Density-matrix bounds for chlorine dioxide (ClO₂) as O1–Cl–O2 bends, (5e, 5o)

The model geometry is C2v, with these bond lengths in Å: each Cl–O 1.50. Angle: O1–Cl–O2 118°. From there the angle O1–Cl–O2 is set to θ = 90°, 105°, 120°, 135°, 150°, 165° and 180°. At each point H is the Coulomb Hamiltonian of 5 electrons in the 5 natural orbitals of a ²B₁ CASSCF/cc-pVDZ solution, with 14 inner orbitals (7 a₁, 1 a₂, 2 b₁, 4 b₂) kept full. This finite model is defined by its integrals in double precision, and its lower bounds say nothing about the continuum.

Orbitals at 120° (C2v labels; main atomic weights):
1 (a₁): σ(Cl–O); O 2p 48%, Cl 3p 44%
2 (b₂): σ(Cl–O); O 2p 72%, Cl 3p 24%
3 (b₁): π*(Cl–O); O 2p 62%, Cl 3p 37%
4 (a₁): σ*(Cl–O); O 2p 49%, Cl 3p 28%
5 (b₂): σ*(Cl–O); Cl 3p 39%, O 2p 33%, non-valence 20%

E(θ) is H's lowest doublet eigenvalue, in millihartree (mEh) from −608.945 hartree. The correlation energy will mean its depth below Φ, the high-spin determinant of these orbitals with most weight in that state. How do the lower bounds hold up along this path, and what do they prove about its shape?

Energy bounds are rounded outwards (lower ones down, upper ones up). The gaps and percentages that follow come from the printed numbers, and are rounded up where marked ≤.

⟨H⟩ is linear in the one- and two-electron density matrices (the moments), so its minimum under conditions that every state obeys is a lower bound, here certified in interval arithmetic. The minimizing moments are called the optimum. With annihilators a, occupations n = a†a and their total N, ⟨B†B⟩ ≥ 0 for any linear combination B of monomials aa (D), a†a† (Q) or a†a (G). For aaa (T1) or a†aa (T2), the three-electron terms cancel in ⟨B†B + BB†⟩ ≥ 0. With S_z = S = 1/2, the sum rules are ⟨X(N↑ − 3)⟩ = ⟨X(N↓ − 2)⟩ = ⟨XS₊⟩ = 0 for X = 1 or a†a.

Full CI gives the trial state Ψ (²B₁), which is numerically exact, so the gaps below are the lower bounds' own slack.
θ | natural occupations | weight of Φ | correlation energy | E ≤
90° | 1.97 1.97 1.00 0.04 0.03 | 0.97 | 46.4 | −2.263
105° | 1.97 1.97 1.00 0.03 0.03 | 0.97 | 43.5 | −38.394
120° | 1.98 1.97 1.00 0.04 0.02 | 0.97 | 44.1 | −44.366
135° | 1.98 1.95 1.00 0.06 0.01 | 0.96 | 49.4 | −31.406
150° | 1.98 1.92 1.00 0.10 0.01 | 0.95 | 59.8 | −3.354
165° | 1.98 1.83 1.00 0.18 0.01 | 0.90 | 79.9 | 36.257
180° | 1.99 1.64 1.00 0.36 0.01 | 0.81 | 122 | 64.533

Lower bounds, with each gap as a share of the correlation energy:
θ | DQ | DQG | DQG+T1 | DQG+T1+T2
90° | −41.8 (85%) | −2.771 (1.1%) | −2.290 (0.058%) | −2.264 (≤ 0.0022%)
105° | −68.0 (68%) | −39.127 (1.7%) | −38.408 (0.032%) | −38.396 (≤ 0.0046%)
120° | −68.6 (55%) | −44.626 (0.59%) | −44.374 (0.018%) | −44.367 (≤ 0.0023%)
135° | −60.1 (58%) | −31.811 (0.82%) | −31.425 (0.038%) | −31.407 (≤ 0.0021%)
150° | −38.0 (58%) | −4.036 (1.1%) | −3.407 (0.089%) | −3.355 (≤ 0.0017%)
165° | −11.7 (60%) | 35.245 (1.3%) | 36.118 (0.17%) | 36.256 (≤ 0.0013%)
180° | −5.4 (57%) | 63.651 (0.72%) | 64.336 (0.16%) | 64.532 (≤ 0.00082%)
mean seconds | 0.08 | 0.2 | 0.3 | 1

Next is the DQG optimum, uncertified. An eigenvalue is the least value of a condition's mean square over B with coefficients of norm 1 (– if above −10⁻⁵).
θ | DQG gap | largest difference from Ψ's occupations | T1 eigenvalue | T2 eigenvalue | gap closed by T1
90° | 0.508 | 0.0015 | −0.0011 | −0.0019 | 95%
105° | 0.733 | 0.0015 | −0.0020 | −0.0034 | 98%
120° | 0.260 | 0.0007 | −0.00042 | −0.00058 | 97%
135° | 0.405 | 0.0004 | −0.00058 | −0.00083 | 95%
150° | 0.682 | 0.0014 | −0.00082 | −0.0012 | 92%
165° | 1.012 | 0.0019 | −0.0011 | −0.0016 | 86%
180° | 0.882 | 0.0019 | −0.0011 | −0.0017 | 78%

At 120°, Ψ has the leading weights |22100⟩ 0.973, |11111⟩ 0.011, |20120⟩ 0.0076 (digits are occupations of that point's natural orbitals, in order). The DQG optimum violates T2, for example on orbitals 1 [σ(Cl–O)] and 4, 5 [σ*(Cl–O)]. Take B₁ = a†₁↑a₅↓a₄↓, B₂ = a†₄↑a₅↓a₁↓ and B₃ = a†₅↑a₄↓a₁↓ (braces are anticommutators).
rounded mean of | Ψ | DQG
{B₁†, B₁} = (1−n₁↑)n₄↓n₅↓ + n₁↑(1−n₄↓)(1−n₅↓) = n₁↑ − n₁↑n₄↓ − n₁↑n₅↓ + n₄↓n₅↓ | 0.97278 | 0.97258
{B₂†, B₂} = n₁↓(1−n₄↑)n₅↓ + (1−n₁↓)n₄↑(1−n₅↓) | 0.00797 | 0.00910
{B₃†, B₃} = n₁↓n₄↓(1−n₅↑) + (1−n₁↓)(1−n₄↓)n₅↑ | 0.00843 | 0.00817
{B₁†, B₂} = −[n₅↓ + (1−n₅↓)]a†₄↑a†₄↓a₁↓a₁↑ = −a†₄↑a†₄↓a₁↓a₁↑ | 0.07415 | 0.07911
{B₁†, B₃} = [n₄↓ + (1−n₄↓)]a†₅↑a†₅↓a₁↓a₁↑ = a†₅↑a†₅↓a₁↓a₁↑ | −0.02874 | −0.02796
{B₂†, B₃} = −[n₁↓ + (1−n₁↓)]a†₅↑a†₅↓a₄↓a₄↑ = −a†₅↑a†₅↓a₄↓a₄↑ | −0.00638 | −0.00695
For B = B₁ − 14B₂ − 9B₃, the last column gives ⟨B†B + BB†⟩ = 0.97258 + 196×0.00910 + 81×0.00817 − 28×0.07911 + 18×0.02796 − 252×0.00695 = −0.04525, against 0.05109 in Ψ. Alone, this 3×3 block gives E ≥ −44.598, closing 11% of the gap.

At 165°, where the DQG gap is largest in mEh, Ψ has the leading weights |22100⟩ 0.904, |20120⟩ 0.078, |11111⟩ 0.012. The DQG optimum violates T2, for example on orbitals 2 [nonbonding], 4 [in-plane π*(Cl–O)] and 5 [outer]. Take B₁ = a†₂↑a₄↓a₂↓ and B₂ = a†₅↑a₅↓a₄↓.
rounded mean of | Ψ | DQG
{B₁†, B₁} = (1−n₂↑)n₂↓n₄↓ + n₂↑(1−n₂↓)(1−n₄↓) = n₂↑ − n₂↑n₂↓ − n₂↑n₄↓ + n₂↓n₄↓ | 0.0077 | 0.0082
{B₂†, B₂} = n₄↓(1−n₅↑)n₅↓ + (1−n₄↓)n₅↑(1−n₅↓) | 0.0015 | 0.0007
{B₁†, B₂} = −[n₄↓ + (1−n₄↓)]a†₂↓a†₅↑a₅↓a₂↑ = −a†₂↓a†₅↑a₅↓a₂↑ | 0.0034 | 0.0036
For B = B₁ − 2B₂, the last column gives ⟨B†B + BB†⟩ = 0.0082 + 4×0.0007 − 4×0.0036 = −0.0034, against 0.0001 in Ψ. Alone, this 2×2 block gives E ≥ 35.329, closing 8.3% of the gap.

That optimum also violates T1, for example on orbitals 2 [nonbonding], 4 [in-plane π*(Cl–O)] and 5 [outer]. Take B₁ = a₅↓a₄↑a₂↓ and B₂ = a₅↓a₄↓a₂↑.
rounded mean of | Ψ | DQG
{B₁†, B₁} = n₂↓n₄↑n₅↓ + (1−n₂↓)(1−n₄↑)(1−n₅↓) = 1 − n₂↓ − n₄↑ − n₅↓ + n₂↓n₄↑ + n₂↓n₅↓ + n₄↑n₅↓ | 0.0024 | 0.0020
{B₂†, B₂} = n₂↑n₄↓n₅↓ + (1−n₂↑)(1−n₄↓)(1−n₅↓) | 0.0015 | 0.0019
{B₁†, B₂} = [n₅↓ + (1−n₅↓)]a†₂↓a†₄↑a₄↓a₂↑ = a†₂↓a†₄↑a₄↓a₂↑ | 0.0019 | 0.0024
For B = B₁ − B₂, the last column gives ⟨B†B + BB†⟩ = 0.0020 + 0.0019 − 2×0.0024 = −0.0009, against 0.0001 in Ψ. Alone, this 2×2 block gives E ≥ 35.257, closing 1.2% of the gap.

At 180°, Ψ has the leading weights |22100⟩ 0.813, |20120⟩ 0.175, |11111⟩ 0.0099. The DQG optimum violates T1, for example on orbitals 1 [π(Cl–O)], 2 [nonbonding π] and 5 [outer Cl d]. Take B₁ = a₅↓a₂↓a₂↑ and B₂ = a₅↓a₁↓a₁↑.
rounded mean of | Ψ | DQG
{B₁†, B₁} = n₂↑n₂↓n₅↓ + (1−n₂↑)(1−n₂↓)(1−n₅↓) = 1 − n₂↑ − n₂↓ − n₅↓ + n₂↑n₂↓ + n₂↑n₅↓ + n₂↓n₅↓ | 0.1754 | 0.1741
{B₂†, B₂} = n₁↑n₁↓n₅↓ + (1−n₁↑)(1−n₁↓)(1−n₅↓) | 0.0017 | 0.0011
{B₁†, B₂} = [n₅↓ + (1−n₅↓)]a†₂↑a†₂↓a₁↓a₁↑ = a†₂↑a†₂↓a₁↓a₁↑ | 0.0169 | 0.0184
In the last column the cross term's size exceeds the Cauchy–Schwarz limit √(0.1741×0.0011) = 0.0138. For B = B₁ − 7B₂, ⟨B†B + BB†⟩ = 0.1741 + 49×0.0011 − 14×0.0184 = −0.0296, against 0.0221 in Ψ. Alone, this 2×2 block, the better of two tried, gives E ≥ 63.701, closing 5.7% of the gap.

One point's lower bound and another's upper bound enclose E(180°) − E(120°), which the trial energies put at 108.899.
conditions | at least | at most | width over that
DQG | 63.651 − (−44.366) = 108.017 | 64.533 − (−44.626) = 109.159 | 1.0%
DQG+T1 | 64.336 − (−44.366) = 108.702 | 64.533 − (−44.374) = 108.907 | 0.19%
DQG+T1+T2 | 64.532 − (−44.366) = 108.898 | 64.533 − (−44.367) = 108.9 | 0.0018%
DQG proves that 120° is the lowest of these points in this orbital space, whereas DQ cannot rule out 105° or 135°.